Quantum free energy of scalar vibrations on a two-dimensional net with coordination 2, 3 and 5 at T = 1/2

The infinite net has sites A to E in each cell (r₁,r₂). The bonds are A–C, A–D, A–E(0,−1), B–E, B–E(0,−1), C–D, C–E(−1,0), D–E and their translates, where a bare letter means cell 0. Each site has one displacement u, with mass 1 on A, B, D, E and 2 on C. Bonds have energy ½κ(u − u′)², with κ = 1 on every bond. With ħ and Boltzmann's constant 1, bound W, the excess of the quantum over the classical free energy per mode.

Bounds are rounded outwards (lower ones down, upper ones up), and the gaps between them come from the printed numbers.

W is the mean of g = T ln(sinh y/y), y = √x, over the eigenvalues x = ω² of D, the matrix of force constants with each row divided by the mass of its site. As a sum of T ln(1 + x/ν²) over Matsubara frequencies ν, g(x) has derivatives of alternating sign. The absolute entries of D map the site weights (2, 2, 1, 2, 5) to (14, 14, 6, 14, 34), at most 7 times as much, so x ≤ 7.

Each of the two sites A and D has one spring to mass 2 and two springs to mass 1, so Dᵢᵢ = 3 and (D²)ᵢᵢ = 3² + 1/2 + 2×1 = 23/2.
Site B has two springs to mass 1, so Dᵢᵢ = 2 and (D²)ᵢᵢ = 2² + 2×1 = 6.
Site C has three springs to mass 1, so Dᵢᵢ = 3/2 and (D²)ᵢᵢ = (3/2)² + 3×1/2 = 15/4.
Site E has one spring to mass 2 and four springs to mass 1, so Dᵢᵢ = 5 and (D²)ᵢᵢ = 5² + 1/2 + 4×1 = 59/2.

For k = 0, 1, …, the moments mₖ = ⟨xᵏ⟩ begin 1, 29/10, 249/20, 2549/40, 5725/16, 338109/160, 4106169/320, 50646597/640. The means of (7 − x)xᵏ begin 41/10, 157/20, 937/40, 7061/80, 62641/160, 627357/320.

A Gauss, Radau or Lobatto rule replaces the spectrum by a few weighted nodes with the same moments up to order K, fixing none, one or both ends of x's range as nodes. The others are the roots of a polynomial that is orthogonal under the weight which vanishes at those ends. The rule integrates a Hermite interpolant of g, whose remainder has one sign, so rules with a node at 0 give lower bounds and the others upper bounds.
K = 1: Lobatto gives (41/70) g(0) + (29/70) g(7), so W ≥ 0.201.
   Gauss gives g(29/10), so W ≤ 0.222.
K = 2: Radau gives (404/1245) g(0) + (841/1245) g(249/58), so W ≥ 0.2142.
   Radau gives 0.8062 g(157/82) + (404/2085) g(7) ≈ 0.12130 + 0.09442, so W ≤ 0.2158.
K = 3: Lobatto gives 0.2099 g(0) + 0.65505 g(937/314) + 0.13504 g(7) ≈ 0 + 0.149206 + 0.065805, so W ≥ 0.21501.
   Gauss, from the roots of 202x² − 1381x + 1490, gives 0.62485 g(1.3426) + 0.37515 g(5.4940) ≈ 0.067024 + 0.148129, so W ≤ 0.21516.
K = 4: Radau, from the roots of 2980x² − 24428x + 39389, gives 0.1434 g(0) + 0.5896940 g(2.206249) + 0.2668954 g(5.991066) ≈ 0 + 0.1014043 + 0.1136806, so W ≥ 0.215084.
   Radau, from the roots of 3442x² − 17799x + 14413, gives 0.4871295 g(1.00514) + 0.4162735 g(4.16598) + 0.09659701 g(7) ≈ 0.039517 + 0.128511 + 0.047072, so W ≤ 0.215100.

Gaps are relative to the last row's midpoint, W ≈ 0.215.
K | W ≥ | W ≤ | gap/W
5 | 0.2150902 | 0.2150918 | 0.00074%
6 | 0.21509139 | 0.21509152 | 6.0×10⁻⁵%
These rules and 20 exact moments took 0.09 s. The Wigner–Kirkwood series begins 29/120 − 83/2400 + 2549/226800 − 229/48384 ≈ 0.2136. Over a range of T, K = 6 gives:
T | W ≥ | W ≤
2 | 0.059886 | 0.059887
1 | 0.116828 | 0.116829
1/2 | 0.215091 | 0.215092
1/4 | 0.349572 | 0.349606
1/8 | 0.48535 | 0.48611

Doubling the mass of every A changes the moments to 1, 13/5, 53/5, 533/10, 1483/5, …, and K = 6 then gives 0.19393626 ≤ W′ ≤ 0.19393638. The reduced isotopic partition-function ratio r per A has ln r = 5(W − W′)/T, so 0.2115501 ≤ ln r ≤ 0.2115526, where Bigeleisen and Mayer's first-order formula gives 0.250.